Bounds on the charge gap of a six-site cluster with 12 bonds in the Hubbard model

The six sites have one orbital each, and the 12 bonds are 1–2–3–4–5–6, 1–3, 1–4, 1–6, 2–4, 2–5, 2–6 and 3–5. The Hamiltonian is H = −t Σ hᵢⱼ + U Σ nᵢ↑nᵢ↓, where hᵢⱼ = Σσ (c†ᵢσ cⱼσ + h.c.) hops along a bond. Here t = 1 and U = 3, so energies are in units of t.

E(N) is the lowest energy of this finite lattice model with N electrons and any spin. We bound Δ = E(7) + E(5) − 2E(6).

Bounds are rounded outwards (lower ones down, upper ones up). Differences and percentages come from the printed numbers.

The one-electron levels are −4.0678, −0.3616, 0, 1, 1.2446 and 2.1848, so six free electrons close a shell below a gap of 1.0000. Site by site, the frontier orbitals are (0.71, 0, 0, 0, −0.71, 0) at 0 and (0, 0, 0.71, −0.71, 0, 0) at 1.

energy | N = 5 | N = 6 | N = 7 | second difference
free electrons | −8.8588 | −8.8588 | −7.8588 | 1.0000
least interaction energy | 0 | 0 | 3 | 3
best determinant found (upper bounds) | −6.042 | −4.131 | −2.098 | 0.122
Lanczos vector (upper bounds) | −6.546 | −4.822 | −2.533 | 0.565

The Lanczos vectors have spins 1/2, 0 and 1/2. To prove Δ > 0, lower bounds on E(5) and E(7) must add up to more than 2×(−4.822) = −9.644. For each N we minimize ⟨H⟩ over moments for which ⟨A†B⟩ is a positive semidefinite matrix and ⟨A†(Σnᵢ − N)⟩ = 0, averaging over the four permutations of the sites that preserve H, and verify the dual solution in interval arithmetic. For N = 5 and 7 every multiplet has a member with total Sᶻ = ½, so that is fixed too. Rung 0 draws A and B from 1, cᵢσ, nᵢ, nᵢ↑nᵢ↓, cᵢ↑cᵢ↓ and the spins Sᵢ, and each later rung adds a family, all together with adjoints, spin-rotated images and i ↔ j.

rung | added | most moments | seconds | E(5) ≥ | E(6) ≥ | E(7) ≥ | Δ ≥ | Δ ≤
0 | – | 110 | 0.2 | −8.687 | −7.911 | −4.682 | −3.725 | 6.743
1 | nᵢ↓cᵢ↑ on the 6 sites | 154 | 0.2 | −7.074 | −5.822 | −3.240 | −0.670 | 2.565
2 | Sᶻᵢcⱼ↑ + S⁻ᵢcⱼ↓ on the 12 bonds | 441 | 0.7 | −6.676 | −5.143 | −2.739 | 0.229 | 1.207
3 | Sᶻᵢcₖ↑ + S⁻ᵢcₖ↓ on the 3 pairs i, k two bonds apart | 546 | 1.1 | −6.611 | −4.966 | −2.630 | 0.403 | 0.853
4 | c†c and cc on all 15 pairs (the D, Q and G conditions) | 732 | 2.4 | −6.577 | −4.913 | −2.582 | 0.485 | 0.747
5 | nᵢcⱼ↑ on the 12 bonds | 1041 | 4.7 | −6.566 | −4.896 | −2.573 | 0.505 | 0.713
6 | c†ⱼ↓cᵢ↑cᵢ↓ on the 12 bonds | 1453 | 8.8 | −6.552 | −4.849 | −2.547 | 0.545 | 0.619

Rung 2 is the first to prove Δ > 0. By the last, six electrons are favoured over both 5 and 7 for every chemical potential between −4.822 + 6.552 = 1.730 and −2.547 + 4.822 = 2.275. Rung 2 shows that the determinants' 0.122 is too low. The last brackets on the three energies are 0.006, 0.027 and 0.014 wide, which makes that on Δ 0.074 wide, or 13% of the trial states' |Δ|.

Rung 6 gives these bounds when it is told less about the sector.

rung 6 with | E(5) ≥ | E(6) ≥ | E(7) ≥ | Δ ≥ | Δ ≤
no condition on Sᶻ | −6.558 | −4.849 | −2.556 | 0.530 | 0.619
only ⟨Σnᵢ⟩ = N | −6.559 | −4.851 | −2.557 | 0.528 | 0.623

These are some of the last rung's uncertified moments, with the symmetry-averaged trial states' in brackets.

moment | N = 5 | N = 6 | N = 7
⟨n₁⟩ | 0.834 (0.833) | 1.185 (1.216) | 1.250 (1.254)
⟨n₂⟩ | 0.666 (0.666) | 0.817 (0.808) | 0.864 (0.837)
⟨n₃⟩ | 0.826 (0.826) | 0.876 (0.852) | 1.212 (1.223)
⟨n₆⟩ | 1.015 (1.016) | 1.060 (1.056) | 1.211 (1.209)
Σ⟨nᵢ↑nᵢ↓⟩ | 0.530 (0.535) | 0.924 (0.974) | 1.472 (1.493)

Around other electron numbers, rung 6 gives:

N | E(N) ≥ | E(N) ≤ | Δ ≥ | trial Δ | Δ ≤
2 | −7.722 | −7.721 | – | – | –
3 | −7.785 | −7.784 | 0.430 | 0.433 | 0.435
4 | −7.416 | −7.414 | 0.491 | 0.498 | 0.502
5 | −6.552 | −6.546 | 0.827 | 0.856 | 0.868
6 | −4.849 | −4.822 | 0.545 | 0.565 | 0.619
7 | −2.547 | −2.533 | 0.386 | 0.423 | 0.451
8 | 0.169 | 0.179 | 1.025 | 1.040 | 1.060
9 | 3.930 | 3.931 | 0.347 | 0.358 | 0.360
10 | 8.040 | 8.041 | – | – | –